A particle in a polyomino of 17 squares

· A · · · ·
B C D E F G
H I J K L M
N O P · · ·
Q · · · · ·

A to Q are unit squares. Bound the lowest eigenvalue λ of the continuum −∇² in the lettered region, with ψ = 0 on its walls. Where is the coarse lower bound's slack?

Bounds are rounded outwards (lower ones down, upper ones up). Gaps come from the printed bounds.

Enlarging the region lowers λ, so the enclosing 6×5 box gives λ ≥ π²(1/36 + 1/25) ≥ 0.6689. Rounding it into a disc of the same area 17 also lowers it (Faber–Krahn), so λ ≥ 2.4048²π/17 ≥ 1.068. Along a wall-to-wall chord of length ℓ, the kinetic energy is at least π²/ℓ² per unit probability. Summed over the axis-parallel chords through a point, 1/ℓ² is 1/36 + 1/16 = 13/144 in B, C, H and I; 1/36 + 1/9 = 5/36 in D and J; 1/16 + 1/9 = 25/144 in N and O; 1/9 + 1/9 = 2/9 in P; 1/36 + 1/4 = 5/18 in E, F, G, K, L and M; 1/16 + 1 = 17/16 in A and Q. So λ ≥ 13π²/144 ≥ 0.8910.

The inscribed 3×3 rectangle BCDHIJNOP gives λ ≤ 2π²/9 ≤ 2.194. A better trial state mixes the normalized ground states of two rectangles, each extended by zero: u₁ on BCDHIJNOP (3×3, level 2.194) and u₂ on BCDEFGHIJKLM (6×2, level 2.742). Where they overlap, (∫uᵢuⱼ, ∫∇uᵢ·∇uⱼ) is (0.486, 0.667) for u₁u₂. These are rounded to the safe side, and ψ = 2u₁ + u₂ has ∫ψ² ≥ 6.944 and ∫|∇ψ|² ≤ 14.186, so λ ≤ 2.043.

Hersch's method gives each shared edge its own number p, and adds p∫ψ² over that edge to the energy on one side and −p∫ψ² on the other, which changes nothing in total. Each square then separates into intervals with these Robin coefficients at their ends (∞ at walls), and λ is at least the lowest square's level. The table gives each interval's two coefficients and its ground state, with rounded constants and coordinates measured within the square, and adds up the exact levels, each rounded down.

square | x ends: ground state | y ends: ground state | level ≥
A | (∞, ∞): sin(πx) | (−2.87, ∞): sinh(2.85(1−y)) | 9.869 − 8.128 = 1.741
B | (∞, −0.94): sin(0.422x) | (−0.41, ∞): sin(1.26(1−y)) | 0.177 + 1.575 = 1.752
C | (0.94, 0.33): cos(1.04x − 0.73) | (−0.43, 2.87): sin(0.807(1−y) + 0.27) | 1.084 + 0.651 = 1.735
D | (−0.33, 0.56): sin(0.205(1−x) + 0.35) | (−0.36, ∞): sin(1.30(1−y)) | 0.041 + 1.692 = 1.733
E | (−0.56, 0.95): sinh(0.355(1−x) + 0.39) | (−0.28, ∞): sin(1.37(1−y)) | −0.126 + 1.874 = 1.748
F | (−0.95, 1.22): sinh(0.905(1−x) + 0.95) | (0.05, ∞): sin(1.60(1−y)) | −0.820 + 2.566 = 1.746
G | (−1.22, ∞): sinh(0.831(1−x)) | (−0.01, ∞): sin(1.56(1−y)) | −0.690 + 2.447 = 1.757
H | (∞, −0.71): sin(0.906x) | (0.58, 0.41): cos(0.953y − 0.55) | 0.821 + 0.908 = 1.729
I | (0.71, 0.19): cos(0.886x − 0.68) | (0.61, 0.43): cos(0.975y − 0.56) | 0.785 + 0.950 = 1.735
J | (−0.19, 1.09): cos(0.727x + 0.26) | (1.09, 0.36): cos(1.10y − 0.78) | 0.528 + 1.206 = 1.734
K | (−1.09, 0.87): cosh(1.12(1−x) + 1.0) | (∞, 0.28): sin(1.73y) | −1.254 + 2.996 = 1.742
L | (−0.87, 1.24): sinh(0.796(1−x) + 0.76) | (∞, −0.05): sin(1.54y) | −0.634 + 2.366 = 1.732
M | (−1.24, ∞): sinh(0.869(1−x)) | (∞, 0.01): sin(1.58y) | −0.756 + 2.487 = 1.731
N | (∞, −0.49): sin(1.18x) | (2.87, −0.58): sin(0.592y + 0.20) | 1.382 + 0.350 = 1.732
O | (0.49, 0.22): cos(0.810x − 0.54) | (∞, −0.61): sin(1.04y) | 0.655 + 1.082 = 1.737
P | (−0.22, ∞): sin(1.42(1−x)) | (∞, −1.09): sinh(0.524y) | 2.007 − 0.275 = 1.732
Q | (∞, ∞): sin(πx) | (∞, −2.87): sinh(2.85y) | 9.869 − 8.128 = 1.741

Hence λ ≥ 1.729, set by H. Subdividing tightens this. Each row below uses the optimal p on its grid for the lower bound, and Rayleigh–Ritz with piecewise biquadratic functions for the upper one. Graded parts grow as 1:3:5:… from both ends.

parts per side | numbers p | functions | lower | upper | gap/upper | time
1 | 23 | 47 | 1.736 | 1.841 | 5.7% | 9 ms
2 equal | 114 | 229 | 1.768 | 1.828 | 3.3% | 30 ms
4 equal | 500 | 1001 | 1.794 | 1.823 | 1.6% | 60 ms
8 equal | 2088 | 4177 | 1.807 | 1.821 | 0.77% | 0.2 s
8 graded | 2088 | 4177 | 1.8132 | 1.8195 | 0.35% | 0.2 s
16 graded | 8528 | 17057 | 1.8174 | 1.8193 | 0.10% | 1.2 s

The certificate's 1.729 closes 88% of the gap between Faber–Krahn's 1.068 and the upper bound 1.8193.

With undivided squares, the best p makes all 17 levels equal, and their Lagrange multipliers act as probabilities. On the best trial state the 17 inequalities have a total slack of 1.8193 − 1.736 ≈ 0.083. The shares, uncertified, are:

square | multiplier | trial probability | slack
I | 26.5% | 28.2% | 1.0%
J | 19.7% | 18.8% | 41.1%
C | 12.4% | 12.3% | 27.9%
D | 8.9% | 8.9% | 2.5%
O | 8.1% | 8.1% | 1.4%
H | 6.8% | 7.4% | 0.2%
P | 3.7% | 3.6% | 5.9%
K | 3.9% | 3.4% | 6.4%
B | 2.6% | 2.8% | 2.0%
E | 3.1% | 2.7% | 0.4%
N | 2.6% | 2.5% | 7.4%
L | 0.5% | 0.5% | <0.1%
F | 0.6% | 0.5% | 0.1%
A | 0.4% | 0.2% | 2.8%
Q | 0.1% | <0.1% | 0.9%
the other two together | 0.1% | 0.1% | <0.1%